Local energies for Rydberg atoms with blockade on a graph of six sites and ten bonds

The bonds ⟨ij⟩ are 1–2, 1–3, 1–4, 2–5, 2–6, 3–4, 3–5, 3–6, 4–5, 4–6. Each atom is 0 or 1 (excited, at energy δ), and bonded atoms are never both excited. Each allowed flip has amplitude −g. Enclose the lowest eigenvalue E₀ for
  (a) g = 1; δ = 1
  (b) g = 1; δ = −6
  (c) g = 1; δ = 2

Bounds are rounded outwards (lower ones down, upper ones up). Percentages come from the rounded numbers as printed.

(a) No off-diagonal element is positive, so by Perron–Frobenius some ground state is nonnegative and has every symmetry. Up to the site permutations (1 5 6), (1 5) and (3 4), the amplitudes (with their weights) are ψ₁ on 000000 (1), ψ₂ on 100000 (3), ψ₃ on 010000 (1), ψ₄ on 001000 (2), ψ₅ on 100010 (3), ψ₆ on 011000 (2), ψ₇ on 100011 (1). The weight w counts the configurations that share an amplitude. H is symmetric for the squared norm Σ wψ², and ⟨H⟩ = Σ wψ(Hψ)/Σ wψ². On the amplitudes, H acts as
  (Hψ)₁ = −3ψ₂ − ψ₃ − 2ψ₄
  (Hψ)₂ = −ψ₁ + ψ₂ − 2ψ₅
  (Hψ)₃ = −ψ₁ + ψ₃ − 2ψ₆
  (Hψ)₄ = −ψ₁ + ψ₄ − ψ₆
  (Hψ)₅ = −2ψ₂ + 2ψ₅ − ψ₇
  (Hψ)₆ = −ψ₃ − ψ₄ + 2ψ₆
  (Hψ)₇ = −3ψ₅ + 3ψ₇
The row sums are −6, −2, −2, −1, −1, 0, 0, so E₀ ≥ −6 (Gershgorin).

For any positive ψ, the lowest level is a weighted average of the entry-by-entry ratios Hψ/ψ, as the overlap of ψ with that nonnegative ground state shows. So the least ratio is a lower bound (Barta), while ⟨H⟩ is an upper bound. ψ = (2, 1, 1, 1, 1, 1, 1) gives Hψ = (−6, −3, −3, −2, −1, 0, 0), with ratios −3, −3, −3, −2, −1, 0, 0. The least gives E₀ ≥ −3, and ⟨H⟩ = (−12 − 9 − 3 − 4 − 3)/(4 + 3 + 1 + 2 + 3 + 2 + 1) = −31/16 = −1.9375.

ψ = (16, 7, 7, 6, 4, 3, 3) gives Hψ = (−40, −17, −15, −13, −9, −7, −3), with ratios of about −2.5, −2.43, −2.14, −2.17, −2.25, −2.33, −1. The least gives E₀ ≥ −5/2 = −2.5, and ⟨H⟩ = (−640 − 357 − 105 − 156 − 108 − 42 − 9)/(256 + 147 + 49 + 72 + 48 + 18 + 9) = −1417/599 ≤ −2.3656.

ψ = (81, 35, 33, 28, 19, 14, 11) gives Hψ = (−194, −84, −76, −67, −43, −33, −24), with ratios of about −2.40, −2.4, −2.30, −2.39, −2.26, −2.36, −2.18. The least gives E₀ ≥ −12/5 = −2.4, and ⟨H⟩ = (−15714 − 8820 − 2508 − 3752 − 2451 − 924 − 264)/(6561 + 3675 + 1089 + 1568 + 1083 + 392 + 121) ≤ −2.3764.

Hence −2.4 ≤ E₀ ≤ −2.3764, a gap of 0.99% of the trial energy's depth below the best unsymmetrized configuration (at 0). Numerically (uncertified) E₀ ≈ −2.3771, so the lower bound has 97% of the slack.

(b) Now
  (Hψ)₁ = −3ψ₂ − ψ₃ − 2ψ₄
  (Hψ)₂ = −ψ₁ − 6ψ₂ − 2ψ₅
  (Hψ)₃ = −ψ₁ − 6ψ₃ − 2ψ₆
  (Hψ)₄ = −ψ₁ − 6ψ₄ − ψ₆
  (Hψ)₅ = −2ψ₂ − 12ψ₅ − ψ₇
  (Hψ)₆ = −ψ₃ − ψ₄ − 12ψ₆
  (Hψ)₇ = −3ψ₅ − 18ψ₇
The row sums are −6, −9, −9, −8, −15, −14, −21, so E₀ ≥ −21.

ψ = (1, 1, 1, 1, 1, 1, 4) gives Hψ = (−6, −9, −9, −8, −18, −14, −75), with ratios −6, −9, −9, −8, −18, −14, −18.75. The least gives E₀ ≥ −75/4 = −18.75, and ⟨H⟩ = (−6 − 27 − 9 − 16 − 54 − 28 − 300)/(1 + 3 + 1 + 2 + 3 + 2 + 16) = −110/7 ≤ −15.7142.

ψ = (1, 1, 1, 1, 3, 1, 17) gives Hψ = (−6, −13, −9, −8, −55, −14, −315), with ratios of about −6, −13, −9, −8, −18.33, −14, −18.53. The least gives E₀ ≥ −315/17 ≥ −18.5295, and ⟨H⟩ = (−6 − 39 − 9 − 16 − 495 − 28 − 5355)/(1 + 3 + 1 + 2 + 27 + 2 + 289) = −5948/325 ≤ −18.3015.

ψ = (1, 2, 1, 1, 11, 1, 67) gives Hψ = (−9, −35, −9, −8, −203, −14, −1239), with ratios of about −9, −17.5, −9, −8, −18.45, −14, −18.49. The least gives E₀ ≥ −1239/67 ≥ −18.4926, and ⟨H⟩ = (−9 − 210 − 9 − 16 − 6699 − 28 − 83013)/(1 + 12 + 1 + 2 + 363 + 2 + 4489) ≤ −18.4772.

Hence −18.4926 ≤ E₀ ≤ −18.4772, a gap of 3.2% of the trial energy's depth below the best unsymmetrized configuration (at −18). Numerically E₀ ≈ −18.4868, so the upper bound has 62% of the slack.

(c) Now
  (Hψ)₁ = −3ψ₂ − ψ₃ − 2ψ₄
  (Hψ)₂ = −ψ₁ + 2ψ₂ − 2ψ₅
  (Hψ)₃ = −ψ₁ + 2ψ₃ − 2ψ₆
  (Hψ)₄ = −ψ₁ + 2ψ₄ − ψ₆
  (Hψ)₅ = −2ψ₂ + 4ψ₅ − ψ₇
  (Hψ)₆ = −ψ₃ − ψ₄ + 4ψ₆
  (Hψ)₇ = −3ψ₅ + 6ψ₇
The row sums are −6, −1, −1, 0, 1, 2, 3, so E₀ ≥ −6.

ψ = (6, 2, 2, 2, 1, 1, 1) gives Hψ = (−12, −4, −4, −3, −1, 0, 3), with ratios −2, −2, −2, −1.5, −1, 0, 3. The least gives E₀ ≥ −2, and ⟨H⟩ = (−72 − 24 − 8 − 12 − 3 + 3)/(36 + 12 + 4 + 8 + 3 + 2 + 1) = −58/33 ≤ −1.7575.

ψ = (90, 29, 29, 26, 11, 10, 5) gives Hψ = (−168, −54, −52, −48, −19, −15, −3), with ratios of about −1.87, −1.86, −1.79, −1.85, −1.73, −1.5, −0.6. The least gives E₀ ≥ −28/15 ≥ −1.8667, and ⟨H⟩ = (−15120 − 4698 − 1508 − 2496 − 627 − 300 − 15)/(8100 + 2523 + 841 + 1352 + 363 + 200 + 25) = −6191/3351 ≤ −1.8475.

Hence −1.8667 ≤ E₀ ≤ −1.8475, a gap of 1.0% of the trial energy's depth below the best unsymmetrized configuration (at 0). Numerically E₀ ≈ −1.8486, so the lower bound has 94% of the slack.